Bose–Bose mixture on the breathing pyrochlore lattice at filling 1/2 + 1/2

Each site of the infinite breathing pyrochlore lattice (up and down tetrahedra share corners) holds any number of bosons a and b, with n = n_a + n_b. A site has 3 up bonds and 3 down bonds.
H = −Σ_up K_ij − 2 Σ_down K_ij + Σ u_i, with K_ij = a_i†a_j + ¼b_i†b_j + h.c. and u = 8n_a(n_a − 1) + 8n_b(n_b − 1) − 4n_a n_b.
Bound e, the lowest energy per site at mean density ⟨n_a⟩ = 1/2 and ⟨n_b⟩ = 1/2.

Bounds and percentage ranges are rounded outwards (lower ends down, upper ends up). Gaps and other percentages come from the printed numbers.

Anderson's bound writes H as a sum of overlapping cluster Hamiltonians h, each at least its lowest level. A chemical potential handles the density: replacing u by v = u + 5n_a + 3n_b shifts e by 4. Each h conserves N = Σ n, so small N can be diagonalized (levels at or near the minimum are rounded down, to certified floors). For the tail of large N, h is bounded by a sum of one-site floors, since K_ij ≤ κ_i + κ_j with κ = n_a + ¼n_b, and minimizing over the composition gives u ≥ 3n² − 8n. Of the coefficients of n_a and n_b, the lower is used for n.
An up bond has h = −K₁₂ + (1/9)(v₁ + v₂). On |a, b⟩, |ab, 0⟩ (symmetrized) it is [8/9, −5/4; −5/4, 4/9]. For N = 0…7 the lowest levels, with their (N_a, N_b), are 0, −0.444 (1, 0), −0.603 (1, 1), −0.566 (2, 1), −0.545 (2, 2), 0.147 (3, 2), 1.161 (3, 3), 2.48 (4, 3). For whole n the floor is (1/3)n² − (4/3)n ≥ n − 4 on each end, so h ≥ N − 8, which is at least 0 from N = 8 on.
A down bond has 2 times the h of an up bond.
So e ≥ −4 + 3/2 × (−0.603) + 3/2 × (−1.206) ≥ −6.714.

Trial states bound e from above. The best Gutzwiller product of one-site states that was found has probabilities P(0), P(1), … ≈ 0.315, 0.403, 0.251, 0.030, 0.001, <0.001, … with |⟨a⟩| = 0.66 and |⟨b⟩| = 0.56. From its unrounded amplitudes, on-site energy −0.4081 and hopping −4.6766 give e ≤ −5.084. Products of clusters of 2 sites, holding 1/3 of the down bonds, give −5.109. Those of 3 sites, holding 1/6 of the up bonds and 1/2 of the down bonds, give −5.133.

In the table, a cluster's bonds first have equal weights within a class, each with its share of its ends. Then each u, n_a, n_b and bond gets its own weight. The chemical potential is optimized for every entry. Sectors up to the listed N are certified one by one, on symmetric states, which hold the lowest level by Perron–Frobenius. A 4-clique is four mutually bonded sites. Gaps from the reweighted bounds to −5.133 are relative to T = 4.69, the size of the hopping energy in the cluster product.
clusters | sites | N ≤ | states in the largest sector | e ≥ (equal) | e ≥ (reweighted) | gap | seconds
bonds | 2, 2 | 18 | 50 | −6.714 | −6.714 | 34% | 2
pairs of adjacent bonds of one class | 3, 3 | 13 | 512 | −5.967 | −5.956 | 18% | 6
triangles | 3, 3 | 13 | 176 | −5.924 | −5.924 | 17% | 2
4-cliques | 4, 4 | 16 | 1297 | −5.793 | −5.793 | 14% | 8

For the 4-cliques, leaving the weights of n or of u unoptimized gives −5.793 or −5.793. With all weights free, also making equivalent sites agree on every P(n) up to n = 4 adds nothing visible. Thus −5.793 ≤ e ≤ −5.133, and the Gutzwiller bound is too high by 1.0% to 16% of T.

With the hopping scaled by s, using reweighted triangles:
s | e ≥ | Gutzwiller e ≤
1/4 | −2.447 | −2.114
1/2 | −3.468 | −2.915
3/4 | −4.661 | −3.949
5/4 | −7.222 | −6.278
3/2 | −8.544 | −7.511
2 | −11.231 | −10.054
As e is concave in s, the true hopping energy at s = 1 is at least (−11.231 + 5.133)/1 = −6.098 and at most (−5.133 + 2.447)/0.75 < −3.581.